3-state Potts model on the Shastry–Sutherland lattice, with J₁, J₂, J₄ and J₆

The infinite Shastry–Sutherland lattice has sites (1,−2), (−2,−1), (2,1), (−1,2), repeated with periods (6,0) and (0,6), with metric R² = x² + y². Each site has one of 3 colours s, and H = Σ J δ(sᵢ, sⱼ), counting each pair once, with couplings labelled by symmetry class.

class | R² | example | pairs per site
1 | 8 | (4,−1) to (2,1) | 1/2
2 | 10 | (2,1) to (−1,2) | 2
4 | 32 | (1,−2) to (5,2) | 1/2
6 | 36 | (−4,1) to (2,1) | 2

Bound the ground-state energy per site, E₀, for (J₁, J₂, J₄, J₆) = (20, −11, −7, 6), (3, 3, 1, 1), (5, 3, −1, −1), (3, −1, −1, 1), (−6, 1, 4, 2) and (−4, 2, 1, 1).

With spatial averages P = ⟨δ(sᵢ, sⱼ)⟩, the energy per site is E = (1/2)J₁P₁ + 2J₂P₂ + (1/2)J₄P₄ + 2J₆P₆. An inequality that holds in every state of a small cluster can be averaged over all the cluster's symmetry images. That makes it a linear constraint on these moments in any configuration, periodic or not. Below, a, b, c, … are the values on a cluster's sites, in order, and brackets give the classes of their pairs. Each step adds a constraint that the last optimum violates, and minimizes E again. The steps were picked from a wider search, with the final certificate known.

For (20, −11, −7, 6), E = 10P₁ − 22P₂ − (7/2)P₄ + 12P₆. Term by term, E ≥ −51/2 at the moments (P₁, P₂, P₄, P₆) = (0, 1, 1, 0).
On the triangle a (1,−2), b (2,1), c (1,4) [ab, bc in class 2; ac in 6], weights 1, −1, 1 give ⟨Σ N²⟩ = 3 − 4P₂ + 2P₆ ≥ 1, or L₁ = 1 − 2P₂ + P₆ ≥ 0. Here N is the total weight of the sites of one colour, and 3 integers with a given sum have the least Σ N² when as equal as possible. It was −1 at the last optimum; now linear programming gives E ≥ −29/2 at (0, 1/2, 1, 0).
On the 5-site cluster a (1,−2), b (2,1), c (−1,2), d (5,2), e (1,4), with [ab] for δ(a, b), add these lines, whose means follow the arrows:
  2[ce] → 2P₁
  −([ab] + [bd]) − 2([bc] + [be]) → −6P₂
  −[ad] → −P₄
  2([ae] + [cd]) → 4P₆
Over 3⁵ states the least sum is −3, so L₂ = 3 + 2P₁ − 6P₂ − P₄ + 4P₆ ≥ 0. It was −1; now E ≥ −27/2 at (0, 1, 1, 1).
On (2,1), (−1,2), (1,4) [bc in 1; ab, ac in 2], weights −1, 1, 1 give ⟨Σ N²⟩ = 3 + 2P₁ − 4P₂ ≥ 1, or L₃ = 1 + P₁ − 2P₂ ≥ 0. It was −1; now E ≥ −23/2 at (0, 1/2, 1, 1/4).
The certificate is E + 23/2 = 3L₂ + 2L₃ + 2P₁ + (1/2)(1 − P₄), in which no term is negative. From above, a search of periodic cells suggests colour 1 at (−1,−10), (−10,−5), (2,−5), (−5,−2), (1,−2), (−14,−1), (−2,−1), (2,1), (−1,2), (5,2), (−2,5), (10,5), (1,10), (2,13), (5,14), (1,16); colour 2 at (−5,−8), (−8,−7), (−4,−5), (−7,−4), (−1,−4), (7,−2), (−8,−1), (4,−1), (10,−1), (−16,1), (11,2), (−5,4), (−4,7), (2,7), (−1,8), (7,10); otherwise colour 3, with periods (12,−12), (18,18) (48-site cell). Per cell 0 of 24, 48 of 96, 24 of 24 and 24 of 96 pairs are alike, which matches the optimum, so E₀ = −23/2.
Relative to the ordering energy (a uniformly random configuration’s energy minus this one’s), −7/6 + 23/2 = 31/3, the gap went 135%, 29%, 19%, 0, and dropping one constraint reopens it to 29% (L₂) or 19% (L₃). For general couplings the multipliers are J₆/2 on L₂, (−2J₂ − 3J₆)/2 on L₃, (J₁ + 2J₂ + J₆)/2 on P₁ and (−J₄ − J₆)/2 on (1 − P₄). Varying J₂ alone, the proof holds for −13 ≤ J₂ ≤ −9.

For (3, 3, 1, 1), E = (3/2)P₁ + 6P₂ + (1/2)P₄ + 2P₆. With L₁ to L₃, E ≥ 0 at (0, 0, 0, 0).
On the rhombus a (1,−2), b (4,−1), c (2,1), d (5,2) [bc in 1; ab, ac, bd, cd in 2; ad in 4], unit weights give ⟨Σ N²⟩ = 4 + 2P₁ + 8P₂ + 2P₄ ≥ 4+1+1, or L₄ = −1 + P₁ + 4P₂ + P₄ ≥ 0. It was −1; now E ≥ 1/2 at (0, 0, 1, 0).
On a (1,−2), b (2,1), c (−1,2), d (5,2), e (1,4) [ce in 1; ab, bc, bd, be in 2; ac, de in a further class 3, with R² = 20; ad in 4; ae, cd in 6], weights 2, 1, 1, −1, 2 give ⟨Σ N²⟩ = 11 + 4P₁ + 8P₂ − 4P₄ + 6P₆ ≥ 4+4+1, or L₅ = 1 + 2P₁ + 4P₂ − 2P₄ + 3P₆ ≥ 0. It was −1; now E ≥ 3/4 at (1/4, 0, 3/4, 0).
On (1,−2), (−1,2), (5,2) [ab in 3; ac in 4; bc in 6], weights −1, 1, 1 give ⟨Σ N²⟩ = 3 − 2P₄ + 2P₆ − 2P₃ ≥ 1, or 1 − P₄ + P₆ − P₃ ≥ 0. On a (1,−2), b (2,1), c (−1,2), d (1,4) [cd in 1; ab, bc, bd in 2; ac in 3; ad in 6], unit weights give ⟨Σ N²⟩ = 4 + 2P₁ + 6P₂ + 2P₆ + 2P₃ ≥ 4+1+1, or −1 + P₁ + 3P₂ + P₆ + P₃ ≥ 0. Adding these two cancels P₃ and leaves L₆ = P₁ + 3P₂ − P₄ + 2P₆ ≥ 0. It was −1/2; now E ≥ 1 at (1/2, 0, 1/2, 0).
The certificate is E − 1 = L₄ + (1/2)L₆ + (1/2)P₂ + P₆. Take colour 1 where x − y ≡ 0, 1, 8 mod 9; colour 2 for 2, 3, 4; otherwise colour 3 (12-site cell). Per cell 3 of 6, 0 of 24, 3 of 6 and 0 of 24 pairs are alike, which matches the optimum, so E₀ = 1.
Relative to the ordering energy, 10/3 − 1 = 7/3, the gap went 43%, 21%, 11%, 0, and dropping one constraint reopens it to 43% (L₄) or 11% (L₆). As P₁ = 1/2 + (1/2)L₄ + (1/2)L₆ − (7/2)P₂ − P₆, any configuration within ε of E₀ has 1/2 − 7ε ≤ P₁ ≤ 1/2 + ε.

For (5, 3, −1, −1), E = (5/2)P₁ + 6P₂ − (1/2)P₄ − 2P₆. With L₁ to L₆, E ≥ −5/2 at (0, 0, 1, 1).
On a (−2,−1), b (2,−5), c (2,1), d (−4,1) [da in 1; ab in 4; bc, cd in 6], one of a = b, b = c, c = d, d ≠ a must fail. Their failure rates obey (1 − P₄) + 2(1 − P₆) + (P₁) ≥ 1, or L₇ = 2 + P₁ − P₄ − 2P₆ ≥ 0. It was −1; now E ≥ −3/2 at (0, 0, 1, 1/2).
The certificate is E + 3/2 = (1/2)L₄ + L₇ + P₁ + 4P₂. Take colour 1 where y ≡ 1, 5 mod 9; colour 2 for 4, 8; otherwise colour 3 (12-site cell). Per cell 0 of 6, 0 of 24, 6 of 6 and 12 of 24 pairs are alike, which matches the optimum, so E₀ = −3/2.
Relative to the ordering energy, 2 + 3/2 = 7/2, the gap went 29%, 0, and dropping one constraint reopens it to 14% (L₄) or 29% (L₇). The simpler choice of colour 1 where x − y ≡ 1 mod 3; colour 2 for 2; otherwise colour 3 (4-site cell) has moments (1/2, 0, 1/2, 1), so the certificate's nonzero term is P₁ = 1/2, and it lies 1/2 above the lower bound.

For (3, −1, −1, 1), E = (3/2)P₁ − 2P₂ − (1/2)P₄ + 2P₆. With L₁ to L₇, E ≥ −7/6 at (0, 1/3, 1, 0).
The certificate is E + 7/6 = (1/3)L₂ + (5/6)P₁ + (1/6)(1 − P₄) + (2/3)P₆. Take colour 1 at (4,−7), (−4,−5), (−7,−4), (1,−2), (10,−1), (2,1), (5,2), (−5,4), (−2,5), (8,7), (−1,8), (7,10); colour 2 at (−2,−7), (8,−5), (5,−4), (−5,−2), (4,−1), (−4,1), (−1,2), (7,4), (10,5), (2,7), (−7,8), (1,10); otherwise colour 3, with periods (18,0), (0,18) (36-site cell). Per cell 0 of 18, 24 of 72, 18 of 18 and 0 of 72 pairs are alike, which matches the optimum, so E₀ = −7/6.
Relative to the ordering energy, 1/3 + 7/6 = 3/2, dropping one constraint reopens the gap to 22% (L₂). For general couplings the multipliers are −J₂/3 on L₂, (3J₁ + 4J₂)/6 on P₁, (2J₂ − 3J₄)/6 on (1 − P₄) and (4J₂ + 6J₆)/3 on P₆. Varying J₆ alone, the proof holds for J₆ ≥ 2/3.

For (−6, 1, 4, 2), E = −3P₁ + 2P₂ + 2P₄ + 4P₆. With L₁ to L₇, E ≥ −3 at (1, 0, 0, 0).
On the sites of L₅, weights 2, 1, −1, 1, 2 give ⟨Σ N²⟩ = 11 − 4P₁ + 8P₂ + 4P₄ + 6P₆ ≥ 4+4+1, or L₈ = 1 − 2P₁ + 4P₂ + 2P₄ + 3P₆ ≥ 0. It was −1; now E ≥ −5/2 at (1, 1/4, 0, 0).
On (1,−2), (−1,2), (1,4) [bc in 1; ab in 3; ac in 6], weights 1, −1, 1 give ⟨Σ N²⟩ = 3 − 2P₁ + 2P₆ − 2P₃ ≥ 1, or 1 − P₁ + P₆ − P₃ ≥ 0. On a (1,−2), b (2,1), c (−1,2), d (5,2) [ab, bc, bd in 2; ac in 3; ad in 4; cd in 6], unit weights give ⟨Σ N²⟩ = 4 + 6P₂ + 2P₄ + 2P₆ + 2P₃ ≥ 4+1+1, or −1 + 3P₂ + P₄ + P₆ + P₃ ≥ 0. Adding these two cancels P₃ and leaves L₉ = −P₁ + 3P₂ + P₄ + 2P₆ ≥ 0. It was −1/4; now E ≥ −7/3 at (1, 1/3, 0, 0).
The certificate is E + 7/3 = (2/3)L₉ + (7/3)(1 − P₁) + (4/3)P₄ + (8/3)P₆. Take colour 1 at (−2,−7), (−4,−5), (−1,−4), (1,−2), (4,−1), (2,1), (−7,2), (−5,4), (10,5), (8,7), (5,8), (7,10); colour 2 at (4,−7), (2,−5), (−7,−4), (−5,−2), (10,−1), (8,1), (5,2), (7,4), (−2,5), (−4,7), (−1,8), (1,10); otherwise colour 3, with periods (18,0), (0,18) (36-site cell). Per cell 18 of 18, 24 of 72, 0 of 18 and 0 of 72 pairs are alike, which matches the optimum, so E₀ = −7/3.
Relative to the ordering energy, 5/3 + 7/3 = 4, the gap went 17%, 4.2%, 0, and dropping one constraint reopens it to 4.2% (L₉). The simpler choice of colour 1 where x − y ≡ 0, 4, 8 mod 9; colour 2 for 2, 3, 7; otherwise colour 3 (12-site cell) has moments (1, 1/4, 1/2, 0), so the certificate's nonzero terms are L₉ = 1/4 and P₄ = 1/2, and it lies (2/3)·(1/4) + (4/3)·(1/2) = 5/6 above the lower bound.

For (−4, 2, 1, 1), E = −2P₁ + 4P₂ + (1/2)P₄ + 2P₆. With L₁ to L₉, E ≥ −3/2 at (1, 0, 1, 0).
On a (1,−2), b (−2,−1), c (2,1), d (−1,2), e (1,4), add:
  −2[de] → −2P₁
  [ab] + [ac] + [bd] + [ce] → 4P₂
  2[ae] → 2P₆
  [bc] − [ad] → 0, in class 3
Over 3⁵ states the least sum is −1, so L₁₀ = 1 − 2P₁ + 4P₂ + 2P₆ ≥ 0. It was −1; now E ≥ −1 at (1, 0, 0, 1/2).
The certificate is E + 1 = (1/2)L₉ + (1/2)L₁₀ + (1/2)(1 − P₁) + (1/2)P₂. Take colour 1 where y ≡ 1, 8 mod 9; colour 2 for 5, 7; otherwise colour 3 (12-site cell). Per cell 6 of 6, 0 of 24, 0 of 6 and 12 of 24 pairs are alike, which matches the optimum, so E₀ = −1.
Relative to the ordering energy, 3/2 + 1 = 5/2, the gap went 20%, 0, and dropping one constraint reopens it to 20% (L₁₀). Dropping just L₉ costs nothing. As P₆ = 1/2 + (1/2)L₁₀ − (1 − P₁) − 2P₂, any configuration within ε of E₀ has 1/2 − 4ε ≤ P₆ ≤ 1/2 + ε.

The searches whose results were kept took 0.6 s.